Quenched free energy of a disordered hard-core gas on a ladder

No two neighbouring sites of an infinite two-leg ladder may both be occupied. A step adds a rung, with weight u for a particle on the first leg, v for one on the second, or w if it is empty. Steps are independently of type A with (v, w) = (1, 4) or B with (v, w) = (4, 1), with probabilities 2/3 and 1/3, and u = 1 throughout. Bound γ = lim ⟨ln Z⟩/N = −βf per step.

Bounds are rounded outwards (lower ones down, upper ones up), as are the least and greatest ratios below. Gaps come from the printed numbers.

The state is the last rung, 00, 10 or 01. From the old state (row) to the new (column), the transfer matrices are A = [4 1 1; 4 0 1; 4 1 0] and B = [1 1 4; 1 0 4; 1 1 0].

By Jensen, averaging Z itself bounds γ from above: (2/3)A + (1/3)B = [3 1 2; 3 0 2; 3 1 0] has the characteristic polynomial λ³ − 3λ² − 11λ − 6 and top eigenvalue 5.2926, so γ ≤ 1.6664. Multiplying each type's matrix by some c > 0 only adds ⟨ln c⟩ to γ, but can improve this annealed bound (Morita). Annealing shifts the types' frequencies to 0.733 and 0.267, and c = (5, 7) counters that. It gives [47 17 38; 47 0 38; 47 17 0]/3, with eigenvalue 29.2530, and subtracting (2/3) ln 5 + (1/3) ln 7 leaves γ ≤ 1.6544. Such weights on runs of 2, 3 and 4 steps give 1.65189, 1.651703 and 1.6516814. From below, ln Z is convex in the entries' logarithms, so each entry may be replaced by its geometric mean: [2.51984 1 1.58740; 2.51984 0 1.58740; 2.51984 1 0] has eigenvalue 4.5128, and γ ≥ 1.5069.

End the product of matrices with the column e = (4, 3, 3), which doesn't change γ. A step M after the k steps W multiplies Z by a weighted mean of the ratios of WMe's components to We's, whatever came earlier. So the mean logarithms of the least and greatest ratio bound γ.
k = 0: Ae = (22, 19, 19): 11/2 to 19/3; Be = (19, 16, 7): 7/3 to 16/3. So (2/3) ln(11/2) + (1/3) ln(7/3) ≤ γ ≤ (2/3) ln(19/3) + (1/3) ln(16/3), or 1.418 ≤ γ ≤ 1.789.
k = 1: AAe = (126, 107, 107): 107/19 to 63/11; ABe = (99, 83, 92): 83/19 to 92/19; BAe = (117, 98, 41): 41/7 to 117/19; BBe = (63, 47, 35): 47/16 to 5. So (4/9) ln(107/19) + (2/9) ln(83/19) + (2/9) ln(41/7) + (1/9) ln(47/16) ≤ γ ≤ (4/9) ln(63/11) + (2/9) ln(92/19) + (2/9) ln(117/19) + (1/9) ln 5, or 1.608 ≤ γ ≤ 1.709.
k = 2: AAAe = (718, 611, 611): 359/63 to 611/107; AABe = (571, 488, 479): 479/107 to 488/107; ABAe = (607, 509, 566): 607/99 to 283/46; ABBe = (334, 287, 299): 13/4 to 287/83; BAAe = (661, 554, 233): 661/117 to 233/41; BABe = (550, 467, 182): 182/41 to 467/98; BBAe = (379, 281, 215): 281/47 to 43/7; BBBe = (250, 203, 110): 22/7 to 203/47. So 1.635 ≤ γ ≤ 1.664.
k = 3: AAAAe = (4094, 3483, 3483): 5.700 to 5.702; AAABe = (3251, 2763, 2772): 4.522 to 4.537; AABAe = (3503, 2994, 2937): 6.131 to 6.136; AABBe = (1922, 1635, 1623): 3.350 to 3.389; ABAAe = (3431, 2877, 3198): 5.650 to 5.653; ABABe = (2849, 2382, 2667): 4.679 to 4.713; ABBAe = (2012, 1731, 1797): 6.010 to 6.032; ABBBe = (1313, 1110, 1203): 3.867 to 4.024; BAAAe = (3773, 3162, 1329): 5.703 to 5.709; BAABe = (2975, 2487, 1059): 4.489 to 4.546; BABAe = (3380, 2871, 1116): 558/91 to 6.148; BABBe = (1817, 1530, 621): 3.276 to 621/182; BBAAe = (2147, 1593, 1215): 243/43 to 5.670; BBABe = (1745, 1278, 1017): 4.548 to 4.731; BBBAe = (1520, 1239, 660): 6 to 177/29; BBBBe = (893, 690, 453): 690/203 to 453/110. The unrounded ratios give 1.6481 ≤ γ ≤ 1.6564.

Gaps are relative to the plain annealed bound's excess over the last row's midpoint, 0.0147.
k | sequences | γ ≥ | γ ≤ | gap | time
3 | 16 | 1.6481 | 1.6564 | 56% | <0.01 s
4 | 32 | 1.6503 | 1.6528 | 17% | <0.01 s
5 | 64 | 1.65137 | 1.65208 | 4.8% | <0.01 s
6 | 128 | 1.65156 | 1.65177 | 1.4% | <0.01 s
7 | 256 | 1.651652 | 1.651713 | 0.41% | <0.01 s
8 | 512 | 1.651668 | 1.651686 | 0.12% | <0.01 s
10 | 2,048 | 1.6516775 | 1.6516790 | 0.010% | 0.01 s
12 | 8,192 | 1.65167826 | 1.65167840 | 0.00095% | 0.06 s

The periodic chain ABA = [124 26 11; 104 21 10; 116 25 9] grows at 1.6834 per step, above γ. Long pure stretches, with eigenvalues (5 + √41)/2 and 3.7136, give 1.5978, below γ.